Magnetization curves of an Ising model on the triangular lattice, with J₁, J₂, J₄ and J₅

The infinite triangular lattice consists of the integer points (x, y), with metric R² = x² + xy + y². Each site has a spin σ = ±1, and H = Σ J σᵢσⱼ, counting each pair once, with couplings labelled by symmetry class.

class | R² | example | pairs per site
1 | 1 | (0,0) to (1,0) | 3
2 | 3 | (0,0) to (1,1) | 3
4 | 7 | (0,0) to (2,1) | 6
5 | 9 | (0,0) to (3,0) | 3

Bound the least energy per site E₀ at each magnetization M from 0 to 1, for (J₁, J₂, J₄, J₅) = (8, 1, 2, 1), (3, 1, 1, 1), (3, 1, 1, −1) and (8, 1, 1, 1).

With spatial averages M = ⟨σ⟩ and C = ⟨σᵢσⱼ⟩, the energy per site is E = 3J₁C₁ + 3J₂C₂ + 6J₄C₄ + 3J₅C₅. An inequality that holds in every state of a small cluster can be averaged over all the cluster's symmetry images. That makes it a linear constraint on these moments in any configuration, periodic or not. Below, a, b, c, … are the values on a cluster's sites, in order, and brackets give the classes of their pairs. Coexisting domains of two structures attain the chord between their points (M, E). Kanamori's method proves a chord to be E₀ by writing E minus the chord as a sum of nonnegative terms.

For (8, 1, 2, 1), E = 24C₁ + 3C₂ + 12C₄ + 3C₅. A search of periodic cells suggests these structures, with moments (M, C₁, C₂, C₄, C₅):
I: σ = −1 only where y ≡ 0 mod 2 (2-site cell); (0, −1/3, −1/3, −1/3, −1/3); E = −14
II: σ = −1 only where x − y ≡ 0 mod 3 (3-site √3×√3 cell); (1/3, −1/3, 1, −1/3, 1); E = −6
III: σ = −1 only at (0,0), with periods (2,0), (0,2) (4-site 2×2 cell); (1/2, 0, 0, 0, 0); E = 0
IV: σ = +1 everywhere; (1, 1, 1, 1, 1); E = 42

On the equilateral triangle a (3,0), b (0,1), c (1,3) [all pairs in class 4], ⟨(a+b+c)²⟩ = 3 + 6C₄ ≥ 1, as the sum is odd, so L₁ = 1 + 3C₄ ≥ 0.
On the equilateral triangle a (0,0), b (1,0), c (0,1) [all pairs in class 1], (a+b+c)² ≥ 1 gives L₂ = 1 + 3C₁ ≥ 0.
On the parallelogram a (0,−1), b (−1,0), c (2,0), d (1,1) [ab, cd in class 1; ac, ad, bd in 4; bc in 5], ⟨(a+b+c+d−1)²⟩ = 5 − 8M + 4C₁ + 6C₄ + 2C₅ ≥ 1, so L₃ = 2 − 4M + 2C₁ + 3C₄ + C₅ ≥ 0.
On the rhombus a (0,0), b (1,0), c (0,1), d (1,1) [ab, ac, bc, bd, cd in 1; ad in 2], ⟨(a+b+c+d−1)²⟩ = 5 − 8M + 10C₁ + 2C₂ ≥ 1, so L₄ = 2 − 4M + 5C₁ + C₂ ≥ 0.
Chord I–II is exact, as E − (24M − 14) = L₁ + L₂ + 3L₃ + 3L₄ ≥ 0.
On (0,0), (2,1) [in class 4], L₅ = ⟨(1−a)(1−b)⟩ = 1 − 2M + C₄ ≥ 0.
On (0,0), (1,0) [in class 1], L₆ = ⟨(1−a)(1−b)⟩ = 1 − 2M + C₁ ≥ 0.
Chord II–III is exact, as E − (36M − 18) = 3L₃ + 3L₄ + 3L₅ + 3L₆ ≥ 0.
On (0,0), (3,0) [in class 5], L₇ = ⟨(1−a)(1−b)⟩ = 1 − 2M + C₅ ≥ 0.
On (0,0), (1,1) [in class 2], L₈ = ⟨(1−a)(1−b)⟩ = 1 − 2M + C₂ ≥ 0.
Chord III–IV is exact, as E − (84M − 42) = 12L₅ + 24L₆ + 3L₇ + 3L₈ ≥ 0.

So in a field, with energy E − hM, M = 0 for 0 < h < 24, M = 1/3 for 24 < h < 36, M = 1/2 for 36 < h < 84 and M = 1 for h > 84. A linear program at fixed M also bounds E₀, starting from the range that the one-site moment leaves each term alone (Fréchet's inequalities). The table gives its bound at the M of I, II and III as larger clusters are admitted, and the worst gap there, relative to the 14 by which I beats a random arrangement with the same M, which has E = 0.

M | 0 | 1/3 | 1/2 | gap
each term alone (Fréchet) | −42 | −14 | 0 | 200%
plus L on ≤ 3 sites | −18 | −14 | 0 | 57%
plus L on ≤ 4 sites | −14 | −6 | 0 | 0

For (3, 1, 1, 1), E = 9C₁ + 3C₂ + 6C₄ + 3C₅. The candidates are:
I: M = 0, E = −7
III: M = 1/2, E = 0
IV: M = 1, E = 21

On the centred triangle a (0,0), b (3,0), c (1,1), d (0,3) [ac, bc, cd in 2; ab, ad, bd in 5], ⟨(a+b+c+d−1)²⟩ = 5 − 8M + 6C₂ + 6C₅ ≥ 1, so L₉ = 2 − 4M + 3C₂ + 3C₅ ≥ 0.
On the centred triangle a (1,−1), b (−1,0), c (0,0), d (0,1) [ac, bc, cd in 1; ab, ad, bd in 2], ⟨(a+b+c+d−1)²⟩ = 5 − 8M + 6C₁ + 6C₂ ≥ 1, so L₁₀ = 2 − 4M + 3C₁ + 3C₂ ≥ 0.
Chord I–III is exact, as E − (14M − 7) = 2L₃ + (3/4)L₄ + (1/3)L₉ + (5/12)L₁₀ ≥ 0.
Chord III–IV is exact, as E − (42M − 21) = 6L₅ + 9L₆ + 3L₇ + 3L₈ ≥ 0.
So M = 0 for 0 < h < 14, M = 1/2 for 14 < h < 42 and M = 1 for h > 42. At M = 0 the linear program's bound, with Fréchet's inequalities always kept, drops from −7 to −23/3 without L₉. No other single L matters there.

For (3, 1, 1, −1), E = 9C₁ + 3C₂ + 6C₄ − 3C₅. The candidates are:
V: σ = +1 only at (0,0), (2,0), (0,1), (1,2), with periods (3,0), (0,3) (9-site 3×3 cell); (−1/9, −1/3, 5/9, −1/3, 1); E = −19/3
VI: σ = −1 only at (0,0), (2,0), (1,1), (2,2), with periods (3,0), (0,3) (9-site 3×3 cell); (1/9, −1/3, 5/9, −1/3, 1); E = −19/3
II: M = 1/3, E = −5
VII: σ = −1 only at (0,0), (1,1), with periods (3,0), (0,3) (9-site 3×3 cell); (5/9, 1/9, 5/9, 1/9, 1); E = 1/3
VIII: σ = −1 only at (0,0), with periods (3,0), (0,3) (9-site 3×3 cell); (7/9, 5/9, 5/9, 5/9, 1); E = 7
IV: M = 1, E = 15

On a (1,−1), b (2,−1), c (0,0), d (1,0), e (2,0), f (0,1), g (1,1), k (2,1), l (0,2), m (1,2), add these lines, whose means follow the arrows:
  8(ad + gm) + 2(bd + be + cd + cf + de + df + dg + eg + ek + fg + fl + gk + gl) + ab + ac + km + lm → 46C₁
  2(bc + bg + cg + dk + dl + ef + kl) + ae + af + em + fm → 18C₂
  2(bl + ck) + ak + al + bm + cm → 8C₄
  −14am → −14C₅
  2(bf + bk + ce + cl + el + fk) − 6(ag + dm) → 0, in a further class 3, with R² = 4
Over 2¹⁰ states the least sum is −22, so L₁₁ = 11 + 23C₁ + 9C₂ + 4C₄ − 7C₅ ≥ 0.
Chord V–VI is exact, as E + 19/3 = (14/9)L₁ + (4/9)L₂ + (1/3)L₁₁ + (2/3)(1 − C₅) ≥ 0.
On a (0,0), b (2,0), c (3,0), d (0,1), e (1,1), f (2,1), g (0,2) [ad, bc, be, bf, cf, de, dg, ef, eg in 1; ae, bd, ce, fg in 2; ab, ag, bg, df in 3; af, cd, cg in 4; ac in 5], ⟨(b+2c+d+e+f+g−a−1)²⟩ = 11 − 12M + 18C₁ + 6C₂ + 6C₄ − 4C₅ ≥ 1, so L₁₂ = 5 − 6M + 9C₁ + 3C₂ + 3C₄ − 2C₅ ≥ 0.
Chord VI–II is exact, as E − (6M − 7) = L₁ + L₁₂ + (1 − C₅) ≥ 0.
On the sites of L₁₂, ⟨(b+2c+d+e+f+g−a−3)²⟩ = 19 − 36M + 18C₁ + 6C₂ + 6C₄ − 4C₅ ≥ 1, so L₁₃ = 9 − 18M + 9C₁ + 3C₂ + 3C₄ − 2C₅ ≥ 0.
Chord II–VII is exact, as E − (24M − 13) = 3L₅ + L₁₃ + (1 − C₅) ≥ 0.
On the sites of L₁₁, add:
  −6(a + m) − 12(b + c + d + e + f + g + k + l) → −108M
  8(ad + gm) + 2(bd + be + cd + cf + de + df + dg + eg + ek + fg + fl + gk + gl) → 42C₁
  2(bc + bg + cg + dk + dl + ef + kl) + ae + af + em + fm → 18C₂
  2(ak + al + bl + bm + ck + cm) → 12C₄
  −14am → −14C₅
  2(bf + bk + ce + cl + el + fk) − 6(ag + dm) → 0, in class 3
Over 2¹⁰ states the least sum is −58, so L₁₄ = 29 − 54M + 21C₁ + 9C₂ + 6C₄ − 7C₅ ≥ 0.
Chord VII–VIII is exact, as E − (30M − 49/3) = 4L₅ + 2L₆ + (1/3)L₁₄ + (2/3)(1 − C₅) ≥ 0.
Chord VIII–IV is exact, as E − (36M − 21) = 6L₅ + 9L₆ + 3L₈ + 3(1 − C₅) ≥ 0.
So M = 1/9 for 0 < h < 6, M = 1/3 for 6 < h < 24, M = 5/9 for 24 < h < 30, M = 7/9 for 30 < h < 36 and M = 1 for h > 36.

For (8, 1, 1, 1), E = 24C₁ + 3C₂ + 6C₄ + 3C₅. The candidates are:
I: M = 0, E = −12
IX: σ = −1 only where x − y ≡ 0, 2, 4 mod 7 (7-site cell); (1/7, −1/3, 5/21, −1/7, −1/3); E = −64/7
III: M = 1/2, E = 0
IV: M = 1, E = 36

On (0,0), (3,0), (0,3) [all pairs in class 5], (a+b+c)² ≥ 1 gives L₁₅ = 1 + 3C₅ ≥ 0.
Chord I–IX is exact, as E − (20M − 12) = (5/3)L₂ + 2L₃ + 3L₄ + (1/3)L₁₅ ≥ 0.
On the sites of L₉, ⟨(a+b−c+d−1)²⟩ = 5 − 4M − 6C₂ + 6C₅ ≥ 1, so L₁₆ = 2 − 2M − 3C₂ + 3C₅ ≥ 0.
On the sites of L₁₁, add:
  −6(b + c + e + f + k + l) − 9(a + m) − 10(d + g) → −74M
  5dg + 4(ab + ac + ad + bd + be + cd + cf + de + df + eg + ek + fg + fl + gk + gl + gm + km + lm) → 77C₁
  ae + af + bc + bg + cg + dk + dl + em + fm + kl → 10C₂
  ak + al + bm + cm − (bl + ck) → 2C₄
  4am → 4C₅
  ag + bk + cl + dm − (bf + ce + el + fk) → 0, in class 3
Over 2¹⁰ states the least sum is −37, so L₁₇ = 37 − 74M + 77C₁ + 10C₂ + 2C₄ + 4C₅ ≥ 0.
Chord IX–III is not proved: E − ((128/5)M − 3208/247) = (480/247)L₃ + (3351/1235)L₄ + (189/1235)L₇ + (232/1235)L₁₆ + (21/247)L₁₇ ≥ 0 falls 232/1235 short, at moments (85/247, −37/247, 31/247, −1/247, −77/247) for which no structure was found.
Chord III–IV is exact, as E − (72M − 36) = 6L₅ + 24L₆ + 3L₇ + 3L₈ ≥ 0.
So M = 0 for 0 < h < 20 and M = 1 for h > 72. This leaves out the structures next to an unproved chord. At M = 0 the linear program's bound drops from −12 to −38/3 without L₂. No other single L matters there.

The searches whose results were kept took 0.7 s.